Lower bounds from smaller clusters, for charges (+2, −1, −3, +2) of masses (5, 5, 5, 1) in a plane

Four point charges move in a continuous plane, with H = Σ pᵢ²/2mᵢ + Σᵢ<ⱼ qᵢqⱼ/rᵢⱼ and ħ = 1. Particles 1 to 4 have charges +2, −1, −3, +2 and masses 5, 5, 5, 1. E is the bottom of the spectrum, at zero total momentum. Labels such as 12 name groups of particles. Bound E by splitting H.

Bounds are rounded outwards (lower ones down, upper ones up). Gaps, and percentages of them, come from the printed numbers.

If H is split into pieces, E is at least the sum of their ground energies. An attraction −g/r with kinetic energy νk²/2, where the momentum k is conjugate to the separation, has the ground energy −2g²/ν. An isolated pair has ν = 1/mᵢ + 1/mⱼ:
attracting pairs | g | ν | energy alone
12 | 2 | 0.4 | −20
13 | 6 | 0.4 | −180
24 | 2 | 1.2 | −20/3
34 | 6 | 1.2 | −60

Drop the repulsions (14, 23) and divide each particle's kinetic energy equally among its attractions. Rounded down, the pairs get ν₁₂ = ν₁₃ = 0.2; ν₂₄ = ν₃₄ = 0.6, so E ≥ −2[4/0.2 + 36/0.2 + 4/0.6 + 36/0.6] ≥ −533.34. Better, particle 1 gives all to 13; 2 gives all to 12; 3 gives all to 13; 4 gives 0.25 to 24 and 0.75 to 34. Then ν₁₂ = 0.2; ν₁₃ = 0.4; ν₂₄ = 0.25; ν₃₄ = 0.75, and E ≥ −2[4/0.2 + 36/0.4 + 4/0.25 + 36/0.75] = −348.00.

At zero total momentum p₁ can be eliminated, and any combination Σcₙpₙ with cⱼ − cᵢ = 1 (and c₁ = 0) is conjugate to the separation of i and j. A semidefinite program picks
k₁₂ = p₂ + 0.114p₃ + 0.284p₄, ν₁₂ = 0.261
k₁₃ = 0.456p₂ + p₃ + 0.618p₄, ν₁₃ = 0.392
k₂₄ = −0.347p₂ + 0.02p₃ + 0.653p₄, ν₂₄ = 0.375
k₃₄ = 0.108p₂ − 0.061p₃ + 0.939p₄, ν₃₄ = 0.983
To three decimals, Σνk² is 0.399p₂² + 0.399p₃² + 1.197p₄² + 0.399p₂·p₃ + 0.399p₂·p₄ + 0.399p₃·p₄, and twice the kinetic energy is 0.4p₂² + 0.4p₃² + 1.2p₄² + 0.4p₂·p₃ + 0.4p₂·p₄ + 0.4p₃·p₄. Unrounded, the latter minus the former is positive semidefinite. So E ≥ −2[4/0.261 + 36/0.392 + 4/0.375 + 36/0.983] ≥ −308.91.

A triple can also keep part of a repulsion. Each takes a positive part of the kinetic form, which fixes its three ν (rounded here, with their shares of the isolated values; the rest of each is spent in triples that lack that pair). Its energy is at least inf (hφ)/φ for its Hamiltonian h and any φ > 0 (Barta). Here log φ is a polynomial of 255 terms in compactified distances, and Bernstein expansions verify the infimum. With optimized shares:
123: potential −2/r₁₂ − 2.46/r₁₃ + 2.1/r₂₃, with ν₁₂ = 0.2077 (52%), ν₁₃ = 0.1653 (41%), ν₂₃ = 0.0907 (23%). Its pair 13 alone would have −73.22, and the triple is above −73.704.
134: potential −3.54/r₁₃ − 4.8/r₃₄ + 4/r₁₄, with ν₁₃ = 0.2347 (59%), ν₃₄ = 0.6839 (57%), ν₁₄ = 0.5626 (47%). Its pair 13 alone would have −106.8, and the triple is above −111.849.
234: potential −2/r₂₄ − 1.2/r₃₄ + 0.9/r₂₃, with ν₂₄ = 0.9091 (76%), ν₃₄ = 0.5061 (42%), ν₂₃ = 0.1197 (30%). Its pair 24 alone would have −8.800, and the triple is above −12.835, by a smaller φ of 71 terms.
No attraction goes to 124. So E ≥ −73.704 − 111.849 − 12.835 ≥ −198.39.

From above, 200 correlated Gaussians give E ≤ −193.52, in ball arithmetic. Relative to that energy:
pieces | E ≥ | gap | seconds
pairs, equal shares | −533.34 | 176% | –
pairs, tuned shares | −348.00 | 80% | –
pairs, mixed momenta | −308.91 | 60% | 0.03
triples | −198.39 | 2.5% | 150
Thus −198.39 ≤ E ≤ −193.52, from the row for triples. Triples close 96% of the gap that pairs leave.

The rest is uncertified. The triples' own trial energies add up to −196.42, so up to about 40% of their gap comes from bounding them, and the rest from the splitting. With the repulsions dropped, the best triples would give about −302. In the Gaussian state the repulsion is 33.2 (14) and 15.4 (23), or 42% of the pairs' gap of 115.39. Each triple's mean in that state exceeds its bound. The last column is the loss, relative to |E|, of the best splitting without that triple and its copies.
triple | mean | excess, over all copies | loss without it
123 | −72.294 | 1.410 | 10%
134 | −110.221 | 1.628 | 26%
234 | −11.010 | 1.825 | 3.2%

The relaxations' optimal ⟨1/r⟩, beside the Gaussian state's:
pairs | coupling | pairs' optimum | triples' optimum | Gaussians
12 | −2 | 30.7 | 7.3 | 5.39
13 | −6 | 61.2 | 58 | 59.3
14 | +4 | dropped | 8.4 | 8.29
23 | +3 | dropped | 5.7 | 5.14
24 | −2 | 21.3 | 8.5 | 6.80
34 | −6 | 24.4 | 10 | 9.27